Weighted clusters for the spin-1/2 XXZ model on the pendant-spin simple cubic lattice, J = (1, 1), Δ = 2

Spins 1/2 sit on the infinite simple cubic lattice with one extra site hanging from every site. Its 3D cell has two sites (A, B), and A(1,0,0) is A shifted by (1,0,0) cells. Each cell's four bonds form two symmetry classes:
class 1, J₁ = 1: A–A(1,0,0), A–A(0,1,0), A–A(0,0,1) (making a connected net)
class 2, J₂ = 1: A–B (to the pendant sites, making dimers)
H = Σ J (SˣᵢSˣⱼ + SʸᵢSʸⱼ + Δ SᶻᵢSᶻⱼ) counts each bond once, with Δ = 2 and ħ = 1. Bound the ground-state energy per site, e.

Bounds are rounded outwards (lower ones down, upper ones up). Unless stated otherwise, gaps and percentages come from the printed numbers.

Let t₁, t₂ be the means of ⟨SˣSˣ + SʸSʸ⟩ over each class and z₁, z₂ those of ⟨SᶻSᶻ⟩ over each class. Then e = 1.5 t₁ + 0.5 t₂ + 3z₁ + z₂. One bond splits by its total Sᶻ, with levels −1, 0, 0.5. Term by term, e ≥ −2 × 1 = −2.0000.

Any state bounds e from above. These repeat a unit along the given cell vectors, perhaps with commuting or disjoint gates on top, so that interval arithmetic can evaluate them on the infinite lattice.
optimized unit | repeated by | e ≤
four unentangled spins | (1,1,0) (1,0,1) (0,1,1) | −1 + 10⁻⁶
four spins with 8 commuting gates exp(−iθSᶻSᶻ), one a bond, in local axes | (1,1,0) (1,0,1) (0,1,1) | −1.0508
one 16-site cluster | (2,0,0) (0,2,0) (0,0,2) | −1.0363
one 16-site cluster joined by two 4-site gates | (2,0,0) (0,2,0) (0,0,2) | −1.0465

For Anderson's cluster bound, spread one cell's total couplings, 3 for t₁, 1 for t₂, 6 for z₁ and 2 for z₂, over the matching terms in a cluster, to make an operator W. Averaged over its symmetry copies, ⟨W⟩ = 2e in the ground state, so e ≥ λ/2 for its lowest eigenvalue λ. The weights can be tuned, and other terms added with weights that cancel over equivalent places, since neither changes that average. These are six of 40 clusters tried with tuned weights, each the best trade-off of bound and simplicity in its size range, except V, picked as a weaker contrast:
I, a class-1 square with one of its 20 neighbours: A, A(1,0,0), A(1,1,0), A(0,1,0), B(0,1,0)
II, A with six of its seven neighbours: A, A(−1,0,0), B, A(0,1,0), A(0,−1,0), A(0,0,1), A(0,0,−1)
III, A with its seven neighbours and one further site: A, A(−1,0,0), A(1,0,0), B, A(0,1,0), A(0,−1,0), A(0,0,1), A(0,0,−1), B(1,0,0)
IV, a class-1 bond with ten of its twelve neighbours: A, A(1,0,0), B, B(1,0,0), A(0,1,0), A(0,−1,0), A(0,0,1), A(0,0,−1), A(1,1,0), A(1,−1,0), A(1,0,1), A(1,0,−1)
V, a class-1 bond with four of its twelve neighbours and six further sites: A, A(1,0,0), B, B(1,0,0), A(−1,0,0), A(2,0,0), B(−1,0,0), B(2,0,0), A(−2,0,0), A(3,0,0), B(−2,0,0), B(3,0,0)
VI, a class-1 bond with its twelve neighbours: A, A(1,0,0), B, B(1,0,0), A(−1,0,0), A(2,0,0), A(0,1,0), A(0,−1,0), A(0,0,1), A(0,0,−1), A(1,1,0), A(1,−1,0), A(1,0,1), A(1,0,−1)

The table has certified lower bounds on e, with the number of free weights in brackets. The gap is from a row's best bound to the best trial state's energy, relative to that energy's magnitude, 1.0508.
cluster | sites | bonds by class | equal weights | tuned weights | added pair terms | added four-site terms | gap | seconds
I | 5 | 4+1 | −1.2332 | −1.1903 (2) | −1.1875 (4) | −1.1875 (6) | 13% | <0.1
II | 7 | 5+1 | −1.1015 | −1.1015 (2) | −1.1015 (6) | −1.1015 (37) | 4.8% | 0.3
III | 9 | 6+2 | −1.1228 | −1.0772 (6) | −1.0558 (18) | −1.0547 (140) | 0.37% | 1
IV | 12 | 13+2 | −1.1525 | −1.0642 (4) | −1.0633 (8) | −1.0630 (85) | 1.2% | 6
V | 12 | 5+6 | −1.1923 | −1.1575 (8) | −1.1541 (40) | not run | 9.8% | 5
VI | 14 | 15+2 | −1.1334 | −1.0560 (6) | −1.0546 (18) | not run | 0.36% | 8
On VI, tuned weights close 94% of the gap from −1.1334 and added pair terms 1.7%. The 9 sites of III beat the 12 of V by 0.0994.

Number the sites of VI from 1 to 14. Each row's terms share its weight evenly.
for | terms | equal weight | mean in a ground state of that W | tuned weight
t₁ | 1–2 | 0.2 | −0.037 | 0.3
t₁ | 1–5, 2–6 | 0.4 | −0.067 | 0.6
t₁ | 1–7, 1–8, 1–9, 1–10, 2–11, 2–12, 2–13, 2–14 | 1.6 | −0.055 | 1.9
t₁ | 7–11, 8–12, 9–13, 10–14 | 0.8 | −0.252 | 0.2
t₂ | 1–3, 2–4 | 1 | −0.210 | 1
z₁ | 1–2 | 0.4 | −0.190 | 3.4
z₁ | 1–5, 2–6 | 0.8 | −0.218 | 0.1
z₁ | 1–7, 1–8, 1–9, 1–10, 2–11, 2–12, 2–13, 2–14 | 3.2 | −0.190 | 4.3
z₁ | 7–11, 8–12, 9–13, 10–14 | 1.6 | −0.246 | −1.8
z₂ | 1–3, 2–4 | 2 | −0.240 | 2
Equal weights let t₁ be −0.252 on 7–11 but −0.037 on the equivalent 1–2. Tuning gives these two terms the weights 0.050 and 0.30, and both means become −0.049 in a mixture of the tuned W's lowest states. For total Sᶻ = 0, 1, 2, 3, 4, W's lowest levels are −2.1120, −2.1037, −2.0951, −2.1006, −2.1064, and no other sector goes below the least of them. With these rounded weights, interval Cholesky factorization proves W ≥ −2.1121, so e ≥ −1.0561. The table's −1.0560 comes from a separate certificate, with the weights tuned to seven decimals.

That optimum still tells apart operators that the lattice makes equivalent. Added terms equalize the sets (a) and (b) in turn, each the best of up to four tried, using four of the twelve further free weights.
set | added terms | mean just before its turn | weight
(a) | Sᶻ₁Sᶻ₁₁, Sᶻ₁Sᶻ₁₂, Sᶻ₁Sᶻ₁₃, Sᶻ₁Sᶻ₁₄, Sᶻ₂Sᶻ₇, Sᶻ₂Sᶻ₈, Sᶻ₂Sᶻ₉, Sᶻ₂Sᶻ₁₀ | 0.228 | −1.28
(a) | Sᶻ₅Sᶻ₇, Sᶻ₅Sᶻ₈, Sᶻ₅Sᶻ₉, Sᶻ₅Sᶻ₁₀, Sᶻ₆Sᶻ₁₁, Sᶻ₆Sᶻ₁₂, Sᶻ₆Sᶻ₁₃, Sᶻ₆Sᶻ₁₄ | 0.231 | 1.04
(a) | Sᶻ₈Sᶻ₉, Sᶻ₈Sᶻ₁₀, Sᶻ₇Sᶻ₉, Sᶻ₇Sᶻ₁₀, Sᶻ₁₂Sᶻ₁₃, Sᶻ₁₂Sᶻ₁₄, Sᶻ₁₁Sᶻ₁₃, Sᶻ₁₁Sᶻ₁₄ | 0.231 | 0.24
(b) | SˣSˣ + SʸSʸ on 1–11, 1–12, 1–13, 1–14, 2–7, 2–8, 2–9, 2–10 | 0.017 | −0.35
(b) | SˣSˣ + SʸSʸ on 5–7, 5–8, 5–9, 5–10, 6–11, 6–12, 6–13, 6–14 | 0.021 | 0.13
(b) | SˣSˣ + SʸSʸ on 7–9, 7–10, 8–9, 8–10, 11–13, 11–14, 12–13, 12–14 | 0.021 | 0.22
The ten earlier weights are now 0.37, 0.5, 1.94, 0.19, 1, 2.41, 1.06, 4.39, −1.86, 2. With this rounding, W ≥ −2.1102, so e ≥ −1.0551, a gain of 0.001. With unrounded weights, the two steps bring 32% and 68% of the gain. The table's −1.0546 comes from a separate certificate, with all 18 free weights tuned to seven decimals.

The best lower bound is the table's entry for VI with added pair terms, whose certificate isn't printed. So −1.0546 ≤ e ≤ −1.0508, which is 0.0508 to 0.0546 below the unentangled state's −1. Quantum Monte Carlo on 1024 sites at temperature 1/40 gives an uncertified −1.0519 ± 0.0002.
uncertified mean | optimum of cluster VI | best trial state | difference × coefficient in e
t₁ | −0.0475 | −0.0392 | 0.0125
t₂ | −0.0880 | −0.0811 | 0.0035
z₁ | −0.2321 | −0.2355 | −0.0102
z₂ | −0.2428 | −0.2451 | −0.0023
The last column adds up to 0.0035, which differs from cluster VI's gap of 0.0038 owing to rounding.

Retuning cluster IV, without added terms, at other values of Δ gives these bounds, beside its uncertified means:
Δ | e ≥ | t₁ | t₂ | z₁ | z₂
0.5 | −0.6009 | −0.26 | −0.31 | −0.04 | −0.07
1 | −0.6752 | −0.21 | −0.28 | −0.10 | −0.14
1.5 | −0.8425 | −0.10 | −0.15 | −0.20 | −0.22
2.5 | −1.2999 | −0.05 | −0.07 | −0.24 | −0.24
3 | −1.5410 | −0.04 | −0.06 | −0.24 | −0.25
4 | −2.0303 | −0.03 | −0.04 | −0.25 | −0.25
Used as a trial state at another Δ, the original ground state has energy e + (1.5 z₁ + 0.5 z₂)(Δ − 2), which can't be below that row's bound. Since e ≤ −1.0508, Δ = 4 gives 1.5 z₁ + 0.5 z₂ ≥ (−2.0303 + 1.0508)/2 ≥ −0.490 and Δ = 1.5 gives 1.5 z₁ + 0.5 z₂ ≤ (−0.8425 + 1.0508)/(−0.5) ≤ −0.416.